Be₂⁷⁺ at a bond length of 4, lowest δu state: from a local energy fitted at a few configurations to a proof

An electron moves around two fixed nuclei on the z axis: A, of charge 4, at z = −2, and B, of charge 4, at z = 2. Its distances are a from A and b from B. E is the lowest level with angular momentum 2 about the z axis that is odd in z. In atomic units, without the constant Coulomb energy between A and B,
  H = −∇²/2 + V, with V = −4/a − 4/b.
A large variational calculation gives E ≈ −1.71037 (computed), and the continuum for this symmetry starts at 0. The task is to prove a lower bound without a basis set.

Use the prolate spheroidal coordinates λ = (a + b)/4 and μ = (a − b)/4, and let p = λ² − μ², so that λ ≥ 1, −1 ≤ μ ≤ 1 and V = −4λ/p. The lowest state is unique and has no nodes beyond those that its symmetry forces, so it is χ times a function of λ and μ that is even in μ, where χ = (x + iy)²z. As ∇²χ = 0, ∇²(χf) = χΔf, where Δf = ∇²f + 2∇χ·∇f/χ. Then
  |∇λ|² = (λ² − 1)/(4p), |∇μ|² = (1 − μ²)/(4p), ∇λ·∇μ = 0, Δλ = 2λ/p − 1/(2λp), Δμ = 1/(2μp) − 2μ/p.

The local energy of φ = χ exp(−S) is
  W = Hφ/φ = V + ΔS/2 − |∇S|²/2.
For any state ψ of this form, integration by parts gives ⟨ψ|H − W|ψ⟩ = ∫|∇ψ − ψ∇φ/φ|²/2 ≥ 0, so E ≥ inf W (Barta's inequality). Here S must be finite inside the region. It may have cusps, but no kink across a surface, which would add a delta function to W. It is easy to choose the coefficients that maximize the lowest W on a sample of configurations, but that proves nothing, since the optimum tends to push W down wherever it is not sampled. So minimize W numerically to find a counterexample, a simple configuration where W is lower, add it to the sample, and optimize again. The coefficients are rounded one at a time, optimizing the rest again. Rounding can lower W a little. The final bound is a round number just below inf W, and its gap to E comes from the printed numbers. Where W can diverge, the constraint is that its leading coefficient is not negative. Limits are for ε → 0⁺.

Take S = αλ + β(ln(4 + μ) + ln(4 − μ)) + γ/λ, for which
  W = γ(λ² − 1)/(4λ³p) + γ/(4λ³p) − (α + 4γ)/(4λp) + (α − 4)λ/p + β/(4μp(4 + μ)) − βμ/(p(4 + μ)) − β(1 − μ²)/(8p(4 + μ)²) − β/(4μp(4 − μ)) + βμ/(p(4 − μ)) − β(1 − μ²)/(8p(4 − μ)²) − (α − γ/λ²)²(λ² − 1)/(8p) − (1 − μ²)(β/(4 + μ) − β/(4 − μ))²/(8p).
The last two terms of S were picked by scanning about 19 simple ones, with constants sized from the variational wave function. That scan already optimized S over all configurations, and proved E ≥ −1.7205 with
  S = 3.644λ + 12.3(ln(4 + μ) + ln(4 − μ)) − 0.266/λ.
Here the coefficients are found again from a sample, and the known optimum's gap to E sets how finely to round, and when to stop.

Begin with a sample of typical configurations, drawn at random from the variational wave function and moved to the nearest points of a coarse grid:
  λ = 2, μ = 0.5 (3.0 from B): W = −α²/10 + αγ/20 − 2β²/19845 − γ²/160 + α/2 − 13β/3969 − γ/10 − 32/15
  λ = 1.5, μ = 1 (on the axis, 1.0 from B): W = −α²/8 + αγ/9 − 2γ²/81 + 16α/15 + 2β/25 − 2γ/5 − 24/5
  λ = 1.5, μ = 0.5 (2.0 from B): W = −5α²/64 + 5αγ/72 − β²/5292 − 5γ²/324 + 2α/3 − 65β/10584 − γ/4 − 3
  λ = 1.25, μ = 0.5 (1.5 from B): W ≈ −3.8095 + 0.8α − 0.0093582β − 0.45714γ − (0.23146α − 0.14813γ)² − (0.016969β)²

Round 1. The best coefficients for the sample are about γ = −0.25, β = 10.96 and α = 3.62, and the lowest W in it is then −1.7024. That is above the computed E, so W must be lower somewhere else.
A counterexample is λ = 1 + ε, μ = 1 (at B), where
  εW → 3α/8 + β/20 − 3γ/8 − 2.
With these coefficients that is −0.00075, so W → −∞. Add it to the sample.

Round 2. The best coefficients for the sample are about γ = −0.255, β = 10.97 and α = 3.617, and the lowest W in it is then −1.7022. That is above the computed E, so W must be lower somewhere else.
A counterexample is λ = 1, μ = 0.98 (between A and B, 0.040 from B), where
  W ≈ −101.01 + 18.9394α + 2.36688β − 18.9394γ − (0.046076β)².
With these coefficients that is −1.968. Add it to the sample.

Round 3. The best coefficients for the sample are about γ = −0.27, β = 11 and α = 3.614, and the lowest W in it is then −1.7029. That is above the computed E, so W must be lower somewhere else.
A counterexample is λ = 1, μ = 0.9 (between A and B, 0.20 from B), where
  W ≈ −21.053 + 3.9474α + 0.36985β − 3.9474γ − (0.041896β)².
With these coefficients that is −1.865. Add it to the sample.

Round 4. The best coefficients for the sample are about γ = −0.326, β = 11 and α = 3.6, and the lowest W in it is then −1.7046. That is above the computed E, so W must be lower somewhere else.
A counterexample is λ = 1.1, μ = 0.8 (0.60 from B), where
  W ≈ −7.7193 + 1.5311α + 0.077954β − 1.1962γ − (0.2146α − 0.17735γ)² − (0.029268β)².
With these coefficients that is −1.7531. Add it to the sample.

Round 5. The best coefficients for the sample are about γ = −0.4, β = 11 and α = 3.584, and the lowest W in it is then −1.7067. That is above the computed E, so W must be lower somewhere else.
A counterexample is λ = 1.4, μ = 0.8 (1.2 from B), where
  W ≈ −4.2424 + 0.92532α + 0.033662β − 0.40584γ − (0.30151α − 0.15383γ)² − (0.019233β)².
With these coefficients that is −1.7427. Add it to the sample.

Round 6. The best coefficients for the sample are about γ = −0.26, β = 12.06 and α = 3.633, and the lowest W in it is then −1.7125.
A counterexample is λ = 1, μ = 0.7 (between A and B, 0.60 from B), where
  W ≈ −7.84314 + 1.47059α + 0.0435448β − 1.47059γ − (0.0319133β)².
With these coefficients that is −1.7411. Add it to the sample.

Round 7. The best coefficients for the sample are about γ = −0.29, β = 12.03 and α = 3.625, and the lowest W in it is then −1.7131.
A counterexample is λ = 1.3, μ = 0.7 (1.2 from B), where
  W ≈ −4.3333 + 0.92308α + 0.018507β − 0.48077γ − (0.2681α − 0.15864γ)² − (0.020805β)².
With these coefficients that is −1.7238. Add it to the sample.

Round 8. The best coefficients for the sample are about γ = −0.42, β = 11.93 and α = 3.594, and the lowest W in it is then −1.7160.
A counterexample is λ = 1.6, μ = 0.7 (1.8 from B), where
  W ≈ −3.0918 + 0.69746α + 0.010728β − 0.22645γ − (0.30692α − 0.11989γ)² − (0.015841β)².
With these coefficients that is −1.7281. Add it to the sample.

Round 9. The best coefficients for the sample are about γ = −0.26, β = 12.6 and α = 3.642, and the lowest W in it is then −1.7179.
A counterexample is λ = 1, μ = 0.6 (between A and B, 0.80 from B), where
  W = −225β²/305762 + 75α/64 + 25725β/4892192 − 75γ/64 − 25/4.
With these coefficients that is −1.7279. Add it to the sample.

Round 10. The best coefficients for the sample are about γ = −0.27, β = 12.6 and α = 3.6403, and the lowest W in it is then −1.7182.
A counterexample is λ = 1.2, μ = 0.6 (1.2 from B), where
  W ≈ −4.44444 + 0.91821α + 0.00311608β − 0.578704γ − (0.225668α − 0.156714γ)² − (0.0208823β)².
With these coefficients that is −1.7218. Add it to the sample.

Round 11. The best coefficients for the sample are about γ = −0.26, β = 12.4 and α = 3.65, and the lowest W in it is then −1.7186.
A counterexample is λ = 2, μ = 0.6 (2.8 from B), where
  W ≈ −2.1978 + 0.51511α + 0.00092455β − 0.10302γ − (0.32097α − 0.080243γ)² − (0.011375β)².
With these coefficients that is −1.7211. Add it to the sample.

Round 12. The best coefficients for the sample are about γ = −0.27, β = 12.3 and α = 3.64, and the lowest W in it is then −1.7196.
A counterexample is λ = 1.23, μ = 0.65 (1.2 from B), where
  W ≈ −4.5121 + 0.94163α + 0.01135β − 0.5592γ − (0.24248α − 0.16028γ)² − (0.021473β)².
With these coefficients that is −1.7211. Add it to the sample.

Round 13. The best coefficients for the sample are about γ = −0.3, β = 12.6 and α = 3.627, and the lowest W in it is then −1.7196.
A counterexample is λ = 1.4, μ = 0.6 (1.6 from B), where
  W ≈ −3.5 + 0.76339α + 0.0021034β − 0.33482γ − (0.27386α − 0.13973γ)² − (0.017157β)².
With these coefficients that is −1.7226. Add it to the sample.

Round 14. The best coefficients for the sample are about γ = −0.27, β = 12.2 and α = 3.643, and the lowest W in it is then −1.7199.
No configuration is much lower now. With S = 3.643λ + 12.2(ln(4 + μ) + ln(4 − μ)) − 0.27/λ, the inequality W ≥ −1.721, with its denominators cleared, was verified rigorously for all configurations by Bernstein subdivision. That proves E ≥ −1.721, which leaves a gap of 0.011 to the computed E. This bound is worse than the −1.7205 that the scan had already proved. Without rounding, the lowest W in the sample could reach −1.7197 (computed). So no coefficients can give more than about that, and the rest of the gap needs more terms.